Cutting a C₂₄H₁₆ hydrocarbon with five hexagons into fragments: lower bounds in the extended Hubbard model

The molecule is C₂₄H₁₆, with the SMILES C=C1C=CC2=CC=C3C=CC(=CC4=CC=CC=C4)C4=CC=C1C2=C34. Its 24 carbons, numbered in that order, have one π orbital each, and the 28 bonds are 1–2–…–18, 19–20–21–22–23–24, 2–22, 5–23, 8–24, 11–19, 13–18 and 19–24. The Hamiltonian is H = −t Σ hᵢⱼ + U Σ nᵢ↑nᵢ↓ + V Σ (nᵢ − 1)(nⱼ − 1), where hᵢⱼ = Σσ (c†ᵢσ cⱼσ + h.c.) hops along a bond. Here t = 1, U = 8 and V = 1 on the bonds, so energies are in units of t.

We bound E₀, the lowest energy of this finite lattice model with 24 π electrons, using interacting pieces of at most six atoms.

Bounds are rounded outwards (lower ones down, upper ones up, after a tiny safety margin that can shift even round values). Gaps and percentages come from the printed numbers.

From above, the best determinant found, which breaks spin symmetry with |n↑ − n↓| up to 0.96, gives −7.743 and a matrix-product state of bond dimension 300 gives E₀ ≤ −9.804, with a hopping energy of −18.4. For a lower bound, put xᵢ = nᵢ − 1 and qᵢ = xᵢ²/2. Since Σxᵢ = 0, the on-site terms equal 8Σqᵢ. If H is cut into pieces, E₀ is at least the sum of their lowest eigenvalues, each taken over all electron numbers N and spins S (Anderson's bound).

Start with the bonds. Each term is shared equally among those of the 28 pieces that contain it. Like pieces share a row.

piece | how many | N, S | energy ≥
−h₁₂ + 8q₁ + (8/3)q₂ + x₁x₂ | 1 | 2, 0 | −0.7820
−h₂₃ + (8/3)q₂ + 4q₃ + x₂x₃ | 12 | 2, 0 | −1.1488
−h₂,₂₂ + (8/3)(q₂ + q₂₂) + x₂x₂₂ | 7 | 2, 0 | −1.3334
−h₃₄ + 4(q₃ + q₄) + x₃x₄ | 8 | 2, 0 | −1.0001

So E₀ ≥ −0.7820 − 12×1.1488 − 7×1.3334 − 8×1.0001 = −31.9022. The pieces' ground states disagree: ⟨q₂⟩ is 0.066 in {1, 2} but 0.154 in {2, 22} (the symmetry-averaged trial state has 0.059). Moving a little of a term to the piece where it contributes the higher energy raises the sum.

The next table tunes the shares, then adds a free-electron piece that spans the whole graph (its minimum is −Σ|one-electron levels|), and then lets overlapping pieces trade terms Sᵢ·Sⱼ, xᵢxⱼ and longer hops that cancel in the sum. A piece that lies inside a larger one is dropped. A linking piece is a bond that those rings miss, with its neighbours if that makes at most six.

pieces | how many | atoms in each | equal | tuned | free piece | trades | gap/hopping energy | seconds
bonds | 28 | 2 | −31.91 | −31.52 | −25.53 | −25.53 | 85% | 3.4
stars (an atom and its neighbours) | 23 | 3–4 | −16.74 | −12.64 | −12.64 | −12.53 | 15% | 4.1
connected triples | 41 | 3 | −19.08 | −15.52 | −15.52 | −15.49 | 31% | 10
hexagons with linking pieces | 8 | 4–6 | −13.67 | −12.39 | −12.39 | −12.19 | 13% | 18
connected sets of four | 69 | 4 | −18.14 | −12.18 | −12.18 | −11.76 | 11% | 110
bonds with all their neighbours | 27 | 4–6 | −15.75 | −11.49 | −11.49 | −11.19 | 7.5% | 87

For the bonds with all their neighbours, the three steps remove 72%, 0% and 5% of the equal shares' gap. The connected sets of four end above the hexagons with linking pieces, although the latter have up to six atoms.

Here is a whole certificate on the hexagons with linking pieces, with the shares from the column “tuned” rounded. A piece's slack is its mean in the trial state less its bound.

piece | copies | N, S | energy ≥ | slack
−h₁₂ − 0.5h₂₃ − 0.7h₂,₂₂ + 8q₁ + 8.2q₂ + 0.5q₃ + 0.3q₂₂ + x₁x₂ + x₂x₃ + x₂x₂₂ | 1 | 4, 1 | −0.942 | 0.145
−0.5h₂₃ − 0.3h₂,₂₂ − (h₃₄ + h₄₅) − 0.4h₅,₂₃ − 0.2h₂₂,₂₃ − 0.2q₂ + 7.5q₃ + 8q₄ + 3.9q₅ + 3q₂₂ + 1.5q₂₃ + x₃x₄ + x₄x₅ + 0.6x₅x₂₃ + 1.1x₂₂x₂₃ | 1 | 6, 0 | −1.567 | 0.444
−(h₅₆ + h₆₇ + h₇₈) − 0.6(h₅,₂₃ + h₈,₂₄) − 0.3h₂₃,₂₄ + 4.1(q₅ + q₈) + 8(q₆ + q₇) + 2.7q₂₃ + 2.3q₂₄ + x₅x₆ + x₆x₇ + x₇x₈ + 0.4x₅x₂₃ + 0.2x₈x₂₄ + 0.6x₂₃x₂₄ | 1 | 6, 0 | −2.135 | 0.534
−(h₈₉ + h₉,₁₀) − 0.4h₈,₂₄ − 0.5h₁₀,₁₁ − 0.3h₁₁,₁₉ − 0.2h₁₉,₂₄ + 3.9q₈ + 8q₉ + 7.5q₁₀ − 0.5q₁₁ + 2.5q₁₉ + 1.9q₂₄ + x₈x₉ + x₉x₁₀ + 0.8x₈x₂₄ − 0.4x₁₁x₁₉ + 1.1x₁₉x₂₄ | 1 | 6, 0 | −1.578 | 0.429
−0.5h₁₀,₁₁ − 0.9h₁₁,₁₂ − 0.7h₁₁,₁₉ − 0.2h₁₂,₁₃ + 0.5q₁₀ + 8.6q₁₁ + 4.1q₁₂ − 0.1q₁₃ + q₁₉ + x₁₀x₁₁ + 0.4x₁₁x₁₂ + 1.4x₁₁x₁₉ + 0.7x₁₂x₁₃ | 1 | 5, 1/2 | −1.022 | 0.241
−0.1h₁₁,₁₂ − 0.8h₁₂,₁₃ − 0.5(h₁₃,₁₄ + h₁₃,₁₈) − 0.1q₁₁ + 3.9q₁₂ + 8.6q₁₃ + 0.6(q₁₄ + q₁₈) + 0.6x₁₁x₁₂ + 0.3x₁₂x₁₃ + 1.1(x₁₃x₁₄ + x₁₃x₁₈) | 1 | 4, 1 or 6, 1 | −0.735 | 0.177
−0.5(h₁₃,₁₄ + h₁₃,₁₈) − (h₁₄,₁₅ + h₁₅,₁₆ + h₁₆,₁₇ + h₁₇,₁₈) − 0.5q₁₃ + 7.4(q₁₄ + q₁₈) + 8(q₁₅ + q₁₆ + q₁₇) − 0.1(x₁₃x₁₄ + x₁₃x₁₈) + x₁₄x₁₅ + x₁₅x₁₆ + x₁₆x₁₇ + x₁₇x₁₈ | 1 | 5, 1/2 or 7, 1/2 | −1.963 | 0.050
−(h₁₉,₂₀ + h₂₀,₂₁ + h₂₁,₂₂) − 0.8(h₁₉,₂₄ + h₂₂,₂₃) − 0.7h₂₃,₂₄ + 4.5q₁₉ + 8(q₂₀ + q₂₁) + 4.7q₂₂ + 3.8(q₂₃ + q₂₄) + x₁₉x₂₀ + x₂₀x₂₁ + x₂₁x₂₂ − 0.1(x₁₉x₂₄ + x₂₂x₂₃) + 0.4x₂₃x₂₄ | 1 | 6, 0 | −2.502 | 0.620

So E₀ ≥ −0.942 − 1.567 − 2.135 − 1.578 − 1.022 − 0.735 − 1.963 − 2.502 = −12.444. The slacks add up to 2.640, which is this certificate's gap, and 23% of that lies in the piece on {19, 20, 21, 22, 23, 24}. The best entry in the table of all the cuts gives −11.19 ≤ E₀ ≤ −9.804.